Weighted cluster bounds for the spinless t–V model on the edge-centred cubic lattice at n = 1/2

Spinless fermions move on an infinite three-dimensional lattice with sites A, B, C and D in each cell. Each cell's bonds, with the far end's cell offset in brackets, are A–B, A–C, A–D, B–A(1,0,0), C–A(0,1,0), D–A(0,0,1). Coordination numbers are 6 for A, and 2 for B, C and D.

  H = Σ_bonds [−t T_ij + V q_i q_j],

with T_ij = c†_i c_j + h.c. and q_i = n_i − ½. Here t = 1 and V = 4. There are n = 1/2 fermions per site, or 2 per cell, and e is the ground-state energy per site. How well do clusters of 2 to 14 sites bound e from below?

Bounds are rounded outwards (lower ones down, upper ones up). Unless stated otherwise, gaps and percentages come from the printed numbers.

Single bonds. First write H as a sum of two-site operators h.
  6 per cell (1 = A, 2 = B): h = −T_12 + 4 q_1 q_2. With N = 0 to 2 fermions the lowest levels are 1, −2 and 1.
The minima add, so e ≥ 6 × (−2)/4 = −3.0000.

Upper bounds come from trial states. Uncorrelated sites, filled at random, have energy 0. A Hartree–Fock state in a doubled cell (densities that differ by up to 0.95 on equivalent sites) gives e ≤ −1.19024. Separate rods holding 5/6 of the bonds, in matrix-product states of bond dimension 50, give e ≤ −1.16093. Large domains of trial states with densities 1/4 and 3/4 give e ≤ −1.62050. A gap is the distance from a lower bound to −1.62050, relative to the energy 1.62050 gained over the uncorrelated sites.

Anderson's clusters. Averaging a ground state over the lattice's symmetries keeps its energy and gives equivalent terms equal means. The equivalent sites are B ~ C ~ D. So if a cluster operator h has the same total coefficient, for each type of term, as one cell of H, then 4e = ⟨h⟩, which is at least the lowest level λ of h over all sectors of particle number. Particle–hole symmetry makes a chemical potential unnecessary. A cluster's means refer to the lowest state of h, or to a mixture if there are several. The table gives the lower bound on e when each total is shared equally, and when the shares are optimized. Sites are named by position, so B100 is site B of cell (1,0,0).
row | sites | shape | bonds | largest sector | equal weights | optimized | gap | seconds
(a) | A000 B000 C000 | path | 2 | 3 | −2.04904 | −2.04904 | 26% | <0.1
(b) | A000 B000 A100 | path | 2 | 3 | −2.04904 | −2.04904 | 26% | <0.1
(c) | A000 B000 C000 D000 | star | 3 | 6 | −1.82288 | −1.82288 | 12% | <0.1
(d) | A000 B000 C000 A010 | path | 3 | 6 | −2.18615 | −2.04904 | 26% | <0.1
(e) | B010 C100 A110 B110 C110 | star | 4 | 10 | −1.72709 | −1.72709 | 6.6% | <0.1
(f) | A000 B000 C000 A010 A100 | path | 4 | 10 | −1.98165 | −1.92791 | 19% | <0.1
(g) | B011 C101 D110 A111 B111 C111 | star | 5 | 20 | −1.67478 | −1.67478 | 3.3% | <0.1
(h) | A000 B000 C000 D000 A001 A010 | tree | 5 | 20 | −2.02152 | −1.78692 | 10% | <0.1
(i) | B011 C101 D110 A111 B111 C111 D111 | star | 6 | 35 | −1.64195 | −1.64195 | 1.3% | <0.1
(j) | A000 B000 C000 A010 B010 A100 C100 A110 | 8-ring | 8 | 70 | −1.84770 | −1.84770 | 14% | <0.1
(k) | A011 B011 C101 D110 A111 B111 C111 D111 | tree | 7 | 70 | −1.71303 | −1.63111 | 0.65% | <0.1
(l) | A000 B000 C000 D000 A001 B001 A100 D100 A101 | 8-ring, one dangling site | 9 | 126 | −1.82638 | −1.77199 | 9.3% | 0.2
(m) | A011 B011 C101 D110 A111 B111 C111 D111 A211 | tree | 8 | 126 | −1.76658 | −1.62626 | 0.36% | 0.2
(n) | A001 B001 C001 D010 A011 B011 D011 A101 C101 A111 | 8-ring, two dangling sites | 10 | 252 | −1.79301 | −1.69501 | 4.6% | 0.5
(o) | A011 B011 A101 C101 A110 D110 A111 B111 C111 D111 | tree | 9 | 252 | −1.80857 | −1.62368 | 0.20% | 0.3
(p) | A000 B000 C000 D000 A001 B001 C001 A010 B010 D010 A011 B011 | 8-ring, four dangling sites | 12 | 924 | −1.77016 | −1.74087 | 7.4% | 0.6
(q) | A011 B011 A101 C101 A110 D110 A111 B111 C111 D111 A112 A121 | tree | 11 | 924 | −1.88766 | −1.62221 | 0.11% | 0.9
(r) | A000 B000 C000 D000 A001 B001 C001 A010 B010 D010 A011 A100 C100 A110 | two 8-rings, one dangling site | 15 | 3432 | −1.78909 | −1.74114 | 7.4% | 15
(s) | A011 B011 C011 A021 B021 C101 A110 D110 A111 B111 C111 D111 A112 A121 | 8-ring, six dangling sites | 14 | 3432 | −1.79811 | −1.62268 | 0.13% | 5
With equal weights (d), (f), (h), (j), (k), (l), (m), (n), (o), (p), (q), (r) and (s) each lose to some smaller cluster. Optimized, (k) with 8 sites beats every equal-weight row. At equal size, optimized (k) beats (j), (m) beats (l), (o) beats (n), (q) beats (p) and (s) beats (r) despite having fewer bonds.

Number the sites as listed, from 1. Row (d) has bonds 12 13 34. Its optimized weights round to
  h = −0.32 T_12 − 3.68 T_13 − 2 T_34 + 7.69 q_1 q_2 + 8.31 q_1 q_3 + 8 q_3 q_4.
With 0, 1, 2, … fermions the lowest levels are about 6.00, −6.03, −8.196, −6.03, 6.00. The proved minimum gives e ≥ −8.19616/4 = −2.04904.

Row (f) has bonds 12 13 25 34. Its optimized weights round to
  h = −3.77(T_12 + T_13)/2 − 2.23(T_25 + T_34)/2 + 17.34(q_1 q_2 + q_1 q_3)/2 + 6.66(q_2 q_5 + q_3 q_4)/2.
The levels are about 6.00, −4.36, −7.712, −7.712, −4.36, 6.00. The proved minimum gives e ≥ −7.71162/4 ≥ −1.92791.

Row (h) has bonds 12 13 14 36 45. Its optimized weights round to
  h = −1.95 T_12 − 3.16(T_13 + T_14)/2 − 0.89(T_36 + T_45)/2 + 4.6 q_1 q_2 + 19.79(q_1 q_3 + q_1 q_4)/2 − 0.39(q_3 q_6 + q_4 q_5)/2.
The levels are about 6.00, −7.148, −7.133, −7.148, −7.133, −7.148, 6.00. The proved minimum gives e ≥ −7.14828/4 = −1.78707. A separate certificate, not shown, has less rounded coefficients, and its own minimum over all particle numbers gives −1.78692.

Row (m) has bonds 12 25 35 45 56 57 58 69. In its certificate, h is the sum over rows of the coefficient times the average of the operators.
operators | equal share | mean at equal shares (uncertified) | optimized coefficient, rounded
T_ij, total −6:
  T_12, T_69 | 1/4 | 0.74 | −0.71
  T_25, T_56 | 1/4 | 0.14 | −1.15
  T_35, T_45, T_57, T_58 | 1/2 | 0.21 | −4.14
q_i q_j, total 24:
  q_1 q_2, q_6 q_9 | 1/4 | −0.25 | −0.11
  q_2 q_5, q_5 q_6 | 1/4 | −0.15 | 21.67
  q_3 q_5, q_4 q_5, q_5 q_7, q_5 q_8 | 1/2 | −0.22 | 2.44
The levels are about 6.00, −6.500, −6.504, −6.505, −6.24, −6.24, −6.505, −6.504, −6.500, 6.00. The proved minimum gives e ≥ −6.50509/4 ≥ −1.62628. A separate certificate with less rounded coefficients gives −1.62626. Equal weights let ⟨T_12⟩ exceed ⟨T_25⟩ by 0.60, and the optimum brings both to about 0.17.

Reweighting (m) gains 0.14032, or 96% of its gap at equal weights. By the unrounded bounds of separate runs, reweighting only q_i q_j gives 83% of that gain and only T_ij gives 72%.

The gap 0.00576 of (m) splits among the terms of H by the difference of their uncertified means:
term | coefficient per site | mean in the bound | in the best trial state | part of the gap
T_ij | −1.5 | 0.16601 | 0.15549 | 0.0158
q_i q_j | 6 | −0.22954 | −0.23121 | −0.0100

Result: −1.62221 ≤ e ≤ −1.62050, a gap of 0.11%. The lower bound comes from row (q), by a separate certificate that is not shown. The best single-domain mean-field energy found, −1.19024, is too high by 0.43026 to 0.43197.